A strict-correlation bound on the ground state of two electrons hopping on 9 sites of a triangular lattice

A finite lattice model has two spin-½ electrons, at most two per site. Along two unit vectors at 60°, the sites are A (1,0), B (2,0), C (3,0), D (1,1), E (2,1), F (0,2), G (1,2), H (2,2), J (1,3):

  A B C
   D E
  F G H
     J

The Coulomb pair energy 36/r is rounded to w = 36, 21, 18, 14, 12 at squared distances r² = 1, 3, 4, 7, 9. A pair on one site has w = 50. An attraction −w to B (−50 on the site itself) gives the rounded site energies v = A −36, B −50, C −36, D −36, E −36, F −18, G −21, H −18, J −14. With n_i counting the particles on site i, the Hamiltonian is Ĥ = T + Σ v_i n_i + W, where W is the total repulsion and T hops with amplitude −t = −15 along the bonds AB, AD, BC, BD, BE, CE, DE, DF, DG, EG, EH, FG, GH, GJ, HJ. E₀ is its lowest eigenvalue.

Bounds are rounded outwards (lower ones down, upper ones up). Gaps come from the printed numbers.

The pair energies are
   A  B  C  D  E  F  G  H  J
A 50 36 18 36 21 21 18 14 12
B    50 36 36 36 18 21 18 14
C       50 21 36 14 18 21 14
D          50 36 36 36 21 18
E             50 21 36 36 21
F                50 36 18 21
G                   50 36 36
H                      50 36
J                         50

Upper bounds. Without hopping, the best configuration (list of occupied sites) is AC, with repulsion 18 and site energy −72, so E₀ ≤ −54. A trial vector from diagonalizing 81 states of least |S_z| gives E₀ ≤ −149.27, with ⟨n⟩ = A 0.16, B 0.50, C 0.16, D 0.39, E 0.40, F 0.06, G 0.20, H 0.09, J 0.03 (rounding makes them total 1.99). Gaps are relative to the 95.27 that hopping gains.

Lower bounds. For any potential u, Ĥ = (T + Σ (v_i + u_i) n_i) + (W − Σ u_i n_i). The first part describes free fermions, and is at least the sum of its lowest filled levels, which are rounded down here. The second is classical, and is at least its minimum over the 45 configurations.
1. Take u = 0. The filled levels sum to −2·91.40 = −182.80. The classical minimum is 12, at AJ. So E₀ ≥ −170.80 (gap 23%).
2. Take u = −v, which leaves bare hopping. The filled levels sum to −2·56.55 = −113.10. The classical minimum is 18 − 72 = −54, at AC. So E₀ ≥ −167.10 (gap 19%).
3. Take the mean field of the trial occupations, Σ_{j≠i} w_ij ⟨n_j⟩ + 25⟨n_i⟩, rounded and shifted: u = (15, 21, 15, 24, 24, 9, 17, 10, 0). The filled levels sum to −2·71.43 = −142.86. The classical minimum is 21 − 39 = −18, at AE (tied with CD). So E₀ ≥ −160.86 (gap 12%).
4. Maximize over u, which is Kohn–Sham theory with the strictly correlated functional, and round: u = (6, 21, 7, 21, 22, 4, 7, 4, 0). The filled levels sum to −2·75.36 = −150.72. The classical minimum is 21 − 28 = −7, at AE (tied with BE, BF, BG, BH, BJ, CD and DE). So E₀ ≥ −157.72 (gap 8.9%).

Before u is rounded, mixtures of the free ground states and of the classical minima share one density, A 0.18, B 0.45, C 0.17, D 0.37, E 0.38, F 0.07, G 0.24, H 0.10, J 0.04 (uncertified). The determinant of the filled levels is itself a trial state, with energy at most −147.9. The gap of 8.45 has two sources: the trial vector lies 1.12 above step 4's sum of levels and 7.33 above its classical minimum. Eight of the vector's likeliest configurations are
configuration | repulsion W | Σu | W − Σu above its minimum | probability
BE | 36 | 43 | 0 | 0.107
BD | 36 | 42 | 1 | 0.104
DE | 36 | 43 | 0 | 0.085
BG | 21 | 28 | 0 | 0.069
BB | 50 | 42 | 15 | 0.047
AE | 21 | 28 | 0 | 0.041
CD | 21 | 28 | 0 | 0.040
EG | 36 | 29 | 14 | 0.037

Changing the hopping, with u optimized anew and each gap relative to that hopping's gain:
t | E₀ ≥, with u = 0 | E₀ ≥, best u | E₀ ≤ | gap
1 | −88.7 | −57.84 | −55.78 | 116%
2 | −90.7 | −64.67 | −60.94 | 54%
8 | −122.3 | −107.21 | −99.54 | 17%
15 | −170.8 | −157.72 | −149.27 | 8.9%
20 | −207.1 | −194.51 | −185.80 | 6.6%
80 | −655.9 | −644.26 | −634.81 | 1.6%